Squares of spin sums for a Heisenberg magnet on a graph of five sites and eight bonds

Site i has spin sᵢ and spin vector Sᵢ (ħ = 1). Enclose the lowest eigenvalue E₀ of
  (a) H = 3S₁·S₂ + 3S₁·S₃ + S₂·S₃ + 2S₂·S₄ + 2S₂·S₅ + 2S₃·S₄ + 2S₃·S₅ + 3S₄·S₅, with all spins 5/2
  (b) H = 3S₁·S₂ + 3S₁·S₃ + 2S₂·S₃ + 3S₂·S₄ + 3S₂·S₅ + 3S₃·S₄ + 3S₃·S₅ + S₄·S₅, with all spins 5/2

Bounds are rounded outwards (lower ones down, upper ones up). Percentages come from the rounded numbers as printed, and those for product states are rounded up.

(a) Each Sᵢ² is a number, so any diagonal may be added to the matrix of couplings. The diagonal (6, 9/2, 5, 3, 3) makes it positive semidefinite:
  2H + 6S₁² + (9/2)S₂² + 5S₃² + 3S₄² + 3S₅² = (3/2)(2S₁ + S₂ + S₃)² + (1/3)(2S₂ + 2S₃ + 3S₄ + 3S₅)² + (1/60)(10S₂ − 11S₃)² + (3/20)S₃².
So E₀ ≥ −[6·(35/4) + (9/2)·(35/4) + 5·(35/4) + 3·(35/4) + 3·(35/4)]/2 = −1505/16 = −94.0625. Not every square can vanish:
  (2S₁ + S₂ + S₃)² ≥ 5. With A = S₁ and B = S₂ + S₃ it equals 2(A + B)² + 2A² − B², which is least when A + B, A and B have the spins 3/2, 5/2 and 4.
  (10S₂ − 11S₃)² ≥ 2235/4. With A = S₂ and B = S₃ it equals −110(A + B)² + 210A² + 231B², which is least when the spins are 5, 5/2 and 5/2.
  S₃² ≥ 35/4, as its spin is at least 5/2.
This adds [(3/2)·5 + (1/60)·(2235/4) + (3/20)·(35/4)]/2, and E₀ ≥ −85.

For an upper bound, take coherent spins in a plane, with sites 1 to 5 at 0°, 180°, 180°, 300°, 60°. Each bond gives its coupling times sᵢsⱼ times a cosine. Leaving out any zeros, ⟨H⟩ = (75/4)·(−1) + (75/4)·(−1) + 25/4 + (25/2)·(−1/2) + (25/2)·(−1/2) + (25/2)·(−1/2) + (25/2)·(−1/2) + (75/4)·(−1/2) = −525/8 = −65.625. For classical vectors of lengths sᵢ the same identity gives H ≥ −1075/16, so no product state is more than 2.4% deeper.

To do better, take the state with
  S₁ + S₄ + S₅ (spin 15/2) and S₂ + S₃ (spin 5) coupled to spin 5/2 up, with scalar product −85/2 and ⟨S₁ᶻ⟩ = ⟨S₄ᶻ⟩ = ⟨S₅ᶻ⟩ = 85/42, ⟨S₂ᶻ⟩ = ⟨S₃ᶻ⟩ = −25/14
In a group of sites at its largest spin p, Sᵢ acts as sᵢ/p times the group's spin, and an inner bond gives sᵢsⱼ. The moments follow from a rule: if spins p and q are coupled to total spin S with Sᶻ = S, the first has the mean z component [S(S+1) + p(p+1) − q(q+1)]/(2S + 2). This gives ⟨H⟩ = 3·(−85/12) + 3·(−85/12) + 25/4 + 2·(−85/12) + 2·(−85/12) + 2·(−85/12) + 2·(−85/12) + 3·(25/4) = −445/6 ≤ −74.1666.

Hence −85 ≤ E₀ ≤ −74.1666, a gap of 15% of the trial energy's depth below the spectrum's mean (at 0). Numerically (uncertified) E₀ ≈ −81.8255, so the upper bound has 71% of the slack.

(b) The diagonal (6, 7, 7, 5, 5) makes the couplings positive semidefinite:
  2H + 6S₁² + 7S₂² + 7S₃² + 5S₄² + 5S₅² = (3/2)(2S₁ + S₂ + S₃)² + (1/5)(3S₂ + 3S₃ + 5S₄ + S₅)² + (6/5)(S₂ + S₃ + 2S₅)² + (5/2)(S₂ − S₃)².
So E₀ ≥ −[6·(35/4) + 7·(35/4) + 7·(35/4) + 5·(35/4) + 5·(35/4)]/2 = −525/4 = −131.25. Also
  (2S₁ + S₂ + S₃)² ≥ 5. With A = S₁ and B = S₂ + S₃ it equals 2(A + B)² + 2A² − B², which is least when the spins are 3/2, 5/2 and 4.
  (S₂ + S₃ + 2S₅)² ≥ 5. With A = S₂ + S₃ and B = S₅ it equals 2(A + B)² − A² + 2B², which is least when the spins are 3/2, 4 and 5/2.
  (S₂ − S₃)² ≥ 5. With A = S₂ and B = S₃ it equals −(A + B)² + 2A² + 2B², which is least when the spins are 5, 5/2 and 5/2.
This adds [(3/2)·5 + (6/5)·5 + (5/2)·5]/2, and E₀ ≥ −473/4 = −118.25.

For an upper bound, take coherent spins in a plane, with sites 1 to 5 at 0°, 180°, 180°, 0°, 0°. Then ⟨H⟩ = (75/4)·(−1) + (75/4)·(−1) + 25/2 + (75/4)·(−1) + (75/4)·(−1) + (75/4)·(−1) + (75/4)·(−1) + 25/4 = −375/4 = −93.75. For classical vectors the same identity gives H ≥ −375/4, so this is a classical ground state.

To do better, take the state with
  S₁ + S₄ + S₅ (spin 15/2) and S₂ + S₃ (spin 5) coupled to spin 5/2 up, with scalar product −85/2 and ⟨S₁ᶻ⟩ = ⟨S₄ᶻ⟩ = ⟨S₅ᶻ⟩ = 85/42, ⟨S₂ᶻ⟩ = ⟨S₃ᶻ⟩ = −25/14
This gives ⟨H⟩ = 3·(−85/12) + 3·(−85/12) + 2·(25/4) + 3·(−85/12) + 3·(−85/12) + 3·(−85/12) + 3·(−85/12) + 25/4 = −435/4 = −108.75.

Hence −118.25 ≤ E₀ ≤ −108.75, a gap of 8.7% of the trial energy's depth below the spectrum's mean (at 0). Numerically E₀ ≈ −108.7500, so the lower bound has all of the slack.